How much frustration a ferromagnet on the maple-leaf lattice with the diameters of its hexagons survives, J = (J₁, −1, −1, −1)

Spins 1/2 sit on the infinite maple-leaf lattice with the diameters of its hexagons. Its 2D cell has six sites (A1 to A6), and A4(1,1) is A4 shifted by (1,1) cells. Each cell's 18 bonds form four symmetry classes:
class 1, J₁ > 0: A1–A3, A1–A6, A2–A4, A2–A5, A3–A6, A4–A5 (making triangles)
class 2, J₂ = −1: A1–A2, A3–A4(1,1), A5–A6(0,−1) (making dimers)
class 3, J₃ = −1: A1–A4(1,1), A1–A5, A2–A3(−1,−1), A2–A6, A3–A5(0,1), A4–A6(0,−1) (making hexagons)
class 4, J₄ = −1: A1–A2(1,0), A3–A4(1,2), A5–A6(1,0) (diameters, making dimers)
H = Σ J Sᵢ·Sⱼ counts each bond once, with ħ = 1. Bound J₁*, the largest J₁ at which the fully polarized state is a ground state.

Bounds, including the single magnon's threshold, are rounded outwards (lower ones down, upper ones up), and a tiny safety margin can shift even round values. Gaps and percentages come from the printed bounds, but the figure after “at least” is the exact difference, rounded down.

Let p₁, p₂, p₃, p₄ average the singlet projector Π = 1/4 − S·S by class. A cell's energy exceeds the polarized state's by −6J₁p₁ + 3p₂ + 6p₃ + 3p₄. Three spins obey aΠ₁₂ + bΠ₂₃ ≥ Π₁₃/(1/a + 1/b) for a, b > 0, like conductances in series. The path A1–A4(1,1)–A3 spans a class-1 bond. Sharing each ferromagnetic coupling among that path's symmetry copies gives 1/2 to its one class-2 bond and 1 to its one class-3 bond. So J₁* ≥ 1/(2 + 1) = 1/3.

To test a magnon, tilt the spins by small angles proportional to u = 6, 6, −4, −4, 3, 3 on A1, A2, A3, A4, A5, A6, changing sign with each step along the second axis. A bond's Π is then proportional to (Δu)², and by class Σ(Δu)² is 2 × 3² + 2 × 7² + 2 × 10² = 316, 6² + 8² = 100, 2 × 1² + 2 × 2² + 2 × 3² = 28 and 0. So J₁* ≤ (100 + 28)/316 = 32/79 < 0.406.

Each of these optimized states lies below the polarized one for J₁ over its entry, by interval arithmetic.
state | J₁* ≤
one magnon, with Bloch phases (0°, 180°) per cell | 0.405
24 unentangled spins, repeated by (2,0) (0,2), with p₁ = 0.33 | 0.406
two 12-site clusters, repeated by (2,0) (0,2), with p₁ = 0.36 | 0.383
two 12-site clusters joined by six 4-site gates, repeated by (2,0) (0,2), with p₁ = 0.36 | 0.379
A search for compact bound states of two, three or four magnons found none that beats one magnon.

Spread the coefficients of −6J₁p₁ + 3p₂ + 6p₃ + 3p₄ over a cluster to make an operator W, perhaps with added terms whose weights cancel over equivalent places. If W ≥ 0, then summing its symmetry copies shows that no state lies below the polarized one, so J₁* ≥ J₁. Here are six of 49 clusters tried with tuned weights, each the best trade-off of bound and simplicity in its size range, except IV, picked as a weaker contrast:
I, a triangle with one of its ten neighbours: A1, A2, A5, A2(1,0)
II, a triangle with five of its ten neighbours: A1, A2, A5, A4, A6(0,−1), A3(0,−1), A4(1,1), A3
III, a triangle with eight of its ten neighbours: A1, A2, A5, A4, A6, A6(0,−1), A3(0,−1), A4(1,1), A3, A3(−1,−1), A1(−1,0)
IV, a class-1 triangle with six of its nine neighbours and three further sites: A1, A3, A6, A2, A5(0,1), A4(1,1), A5, A4(0,1), A2(1,1), A1(0,1), A6(1,0), A3(−1,−1)
V, A1 with its six neighbours and six further sites: A1, A4(1,1), A3, A6, A2, A5, A2(1,0), A6(1,0), A3(0,−1), A4, A6(0,−1), A5(0,1), A3(−1,−1)
VI, a class-2 bond with its eight neighbours and four further sites: A1, A2, A5, A6, A3, A4, A3(−1,−1), A4(1,1), A1(−1,0), A2(1,0), A3(0,−1), A4(0,1), A5(0,1), A6(0,−1)
The table has the best J₁ at which a search by Newton's method certified each, to 0.001, with the number of free weights in brackets.
cluster | sites | equal weights | tuned weights | added pair terms | added four-site terms | gap relative to 0.379 | seconds
I | 4 | 0.333 | none free | none free | none free | 12% | 0.1
II | 8 | 0.156 | 0.336 (9) | 0.339 (14) | 0.340 (32) | 10% | 1
III | 11 | 0.171 | 0.343 (15) | 0.348 (34) | not run | 8.2% | 7
IV | 12 | 0.306 | 0.340 (3) | 0.345 (6) | not run | 9.0% | 3
V | 13 | 0.281 | 0.347 (21) | 0.352 (57) | not run | 7.1% | 43
VI | 14 | 0.299 | 0.349 (10) | 0.354 (25) | not run | 6.6% | 19

At J₁ = 0.34, number the sites of IV from 1 to 12 and share out these weights evenly:
Π, class 1, total −2.04: −1.54 over 1–2, 1–3, 2–3; −0.5 over 4–7, 5–8, 6–9
Π, class 2, total 3: 3 over 1–4, 2–6, 3–5
Π, class 3, total 6: 4.4 over 1–6, 2–5, 3–4; 1.2 over 1–7, 2–9, 3–8; 0.4 over 4–12, 5–10, 6–11
Π, class 4, total 3: 3 over 7–11, 8–12, 9–10
Interval Cholesky factorization proves W ≥ 0.0012 outside the polarized multiplet, where it vanishes, so J₁* ≥ 0.34.

The best lower bound is the table's entry for VI with added pair terms, whose certificate isn't printed. So 0.354 ≤ J₁* ≤ 0.379. Cluster VI closes 45% of the distance from 1/3 to 0.379. The softest single magnon found would put the threshold at 0.405, which the state of two 12-site clusters joined by six 4-site gates proves too high by at least 0.025.